Bound states of a waveguide link with two leads

· ← A · · ↑
· · B · C D
E F G H I ·
· J K · L ·

A to L are unit squares. Each arrow continues its row or column to infinity. With hard walls, bound the eigenvalues λₙ of −∇² below the continuum.

Bounds are rounded outwards (lower ones down, upper ones up). Gaps and binding energies come from the printed numbers.

The leads are 1 wide, so the continuum's edge is π² = 9.869604. Cutting off the leads and separating these pieces, with Neumann conditions on all sides that aren't entirely wall, can only lower any level that lies below the edge:

piece | size | hard on | levels/π²
A | 1×1 | right, top | (1/2)² + (1/2)² = 1/2; too high: (1/2)² + (3/2)² = 5/2
B | 1×1 | left, right | too high: 1 + 0 = 1
CD | 2×1 | left, right | (1/2)² + 0 = 1/4; too high: 1 + 0 = 1
E | 1×1 | left, bottom, top | too high: (1/2)² + 1 = 5/4
FJ | 1×2 | bottom, top | 0 + (1/2)² = 1/4; too high: 0 + 1 = 1
GK | 1×2 | bottom | 0 + (1/4)² = 1/16; 0 + (3/4)² = 9/16; too high: 1 + (1/4)² = 17/16
H | 1×1 | bottom, top | too high: 0 + 1 = 1
I | 1×1 | right | (1/2)² + 0 = 1/4; too high: (1/2)² + 1 = 5/4
L | 1×1 | left, right, bottom | too high: 1 + (1/2)² = 5/4

With six values below 1, at most six levels lie there. Hard walls around FGJK (2×2, with 1/2) prove at least one.

Cut each lead off. A hard wall at the cut raises the levels. A Robin wall with the coefficient κ = √(t − ε), where t is that lead's threshold, can only lower any level that lies below the energy ε. With ε at the edge, finite elements (Lehmann–Goerisch from below, Ritz from above) bracket the count:

lead kept, in widths | Robin levels ≥ | hard levels ≤ | count | time
0 | 4.167, 7.239, 8.033, 8.536, 9.011, 10.48 | 4.169, 7.645, 8.532, 10.41 | 3 to 5 | 0.5 s
1/2 | 4.167, 7.489, 8.350, 9.019, 9.256, 10.47 | 4.168, 7.555, 8.453, 9.806, 10.06 | 4 to 5 | 0.5 s
3/2 | 4.167, 7.521, 8.401, 9.219, 9.399, 10.45 | 4.168, 7.526, 8.411, 9.360, 9.564, 10.50 | 5 | 0.6 s

Putting ε at each level gives the lower bounds below, and trial tails that decay at the rate κ give the upper ones. Binding is the edge minus the upper bound.

n | κ | lower | upper | binding/edge | gap/binding
1 | 2.387 | 4.16782 | 4.16786 | 57.8% | 0.00070%
2 | 1.531 | 7.52346 | 7.52392 | 23.8% | 0.020%
3 | 1.209 | 8.40592 | 8.40634 | 14.8% | 0.029%
4 | 0.768 | 9.27922 | 9.27951 | 5.98% | 0.049%
5 | 0.6371 | 9.46315 | 9.46349 | 4.11% | 0.084%

So exactly five levels lie below the edge. The maps give the trial probabilities in percent (uncertified), with the sign of ψ, or ± where both signs matter.

n = 1, with under 1% in the leads (rounding makes the sum 101%):
 ·  · <1  ·  ·  ·
 ·  ·  2  · <1 <1
 1 25 35  2 <1  ·
 · 17 19  · <1  ·

n = 2, with 2% in the leads:
  ·   ·  <1   ·   ·   ·
  ·   ·  <1   · +22  +9
 <1  −1  +2 +13 +45   ·
  ·  −1  <1   ·  +5   ·

n = 3, with 3% in the leads:
  ·   ·  +5   ·   ·   ·
  ·   · +14   ·  −5  −4
 −2 −11 +31  +7  −2   ·
  · −14  ±2   ·  <1   ·

n = 4, with 29% in the leads:
  ·   · +20   ·   ·   ·
  ·   ·  +7   ·  +6 +21
 <1  <1  ±1  −5  −9   ·
  ·  <1  <1   ·  −2   ·

n = 5, with 31% in the leads:
  ·   · +22   ·   ·   ·
  ·   ·  +4   ·  −3 −12
 +1  +4  −7  ±2  +9   ·
  ·  +2  −1   ·  +2   ·